Is OCSe linear or bent?

Let ρ be the departure of the O–C–Se angle of OCSe from 180°, in radians, and model the bend as motion in a whole plane with radius ρ. In cm⁻¹,

H = −3.75∇² + V, V = 14512ρ² + 957ρ⁴.

V was fitted to CCSD(T)/def2-TZVPP energies along a relaxed scan to ρ = 0.8 (rms error under 0.5 cm⁻¹), and K = 3.75 comes from the mass-weighted length of that path's inner part; the rounded numbers define H. Its levels E(n, ℓ) have n radial nodes and angular momentum ℓ. Bound γ = 1 − 4[E(0,1) − E(0,0)]/[E(1,0) − E(0,0)], which is −1 for a harmonic linear molecule and +1 for a rigidly bent one. All claims are about this model, not about experiment.

Bounds, including derived ones, are rounded outwards (lower ones down, upper ones up). Slacks come from the printed numbers.

V is lowest at 180°, with harmonic quantum 2√(3.75·14512) = 466.6. Put t = ρ². The uncertainty relation in sector ℓ is ⟨−∇²⟩⟨t⟩ ≥ (ℓ + 1)², so a line under V(t) gives a bound. V exceeds its tangent at t = b by 957(t − b)². For ℓ = 0, b = 0.02 gives −0.383 + 2√(3.75·14550.28), so E(0,0) ≥ 466.79. For ℓ = 1, b = 0.03 gives −0.861 + 4√(3.75·14569.42), so E(0,1) ≥ 934.10. For ℓ = 2, b = 0.05 gives −2.393 + 6√(3.75·14607.7), so E(0,2) ≥ 1401.90.

From above, the radial function ρ^p exp(−kt) has ⟨tʲ⟩ = (p + 1)…(p + j)/(2k)ʲ and kinetic energy 2Kk(1 + ℓ²/p), or 2Kk at ℓ = 0. For ℓ = 0, p = 0 and k = 31.2 give kinetic energy 234.00000 and ⟨V⟩ = 232.56410 + 0.49156, so E(0,0) ≤ 467.0557. For ℓ = 1, p = 1 and k = 31.2 give kinetic energy 468.00000 and ⟨V⟩ = 465.12821 + 1.47467, so E(0,1) ≤ 934.6029. For ℓ = 2, p = 2 and k = 31.2 give kinetic energy 702.00000 and ⟨V⟩ = 697.69231 + 2.94933, so E(0,2) ≤ 1402.6417.

Barta's bound, the least local energy Hψ/ψ of a nodeless radial function, can follow the shape of V. The function exp(−31.89794t)(1 + 1.36t)^0.56 has local energy

(467.045 + 1271.36t + 792.664t² + 1215.51t³ + 1770.07t⁴)/(1 + 1.36t)²,

which dips to 467.0451 at t = 0 and 467.0450 at t = 0.028. The table gives its minimum, checked by Sturm's theorem, and each bound's slack, which is its distance to the opposite bound in the last row of the final table, relative to the zero-point energy 467.1.

ℓ | Barta's function | bound | slack | slack of the tangent | slack from above
0 | exp(−31.89794t)(1 + 1.36t)^0.56 | 467.045 | 0.0022% | 0.057% | 8.6×10⁻⁵%
1 | ρ exp(−32.57585t)(1 + 0.749t)^1.9 | 934.582 | 0.0044% | 0.11% | 9.0×10⁻⁵%
2 | ρ² exp(−32.8431t)(1 + 0.62t)^2.7 | 1402.609 | 0.0066% | 0.16% | 0.00039%

E(1,0) has a node, so Barta's bound does not reach it. Write V = −5.240532 + 14653.636ρ² + 957(ρ² − 0.074)², and replace the square of R = ρ² − 0.074 by RPR ≤ R², where P projects on N states of the oscillator in front, as Bazley and Fox do. That lowers every level and leaves a finite matrix. With Ritz values from above, in N + 1 states:

N | E(0,0) | E(0,1) | E(0,2) | E(1,0) | γ | time
1 | [466.81, 467.06] | [934.11, 934.61] | [1401.90, 1402.65] | [1401.5, 1403.2] | [−1.0025, −0.9951] | 10 ms
2 | [467.05530, 467.05532] | [934.60248, 934.60249] | [1402.6399, 1402.6400] | [1402.15, 1403.14] | [−1.0000, −0.9978] | 10 ms
3 | [467.05530, 467.05532] | [934.60248, 934.60249] | [1402.6399, 1402.6400] | [1403.1310, 1403.1311] | [−0.997904, −0.997902] | 10 ms

So in this model OCSe is close to the linear limit. E(1,0) − E(0,2), which is zero for an oscillator, lies in [0.49100, 0.49120]; first order in 957ρ⁴ gives 2·957·3.75/14512 = 0.495.

Gaps and ratios use the printed bounds unless stated. Intermediate decimals and uncertified values are each rounded from full precision. The verdict uses the row N = 3.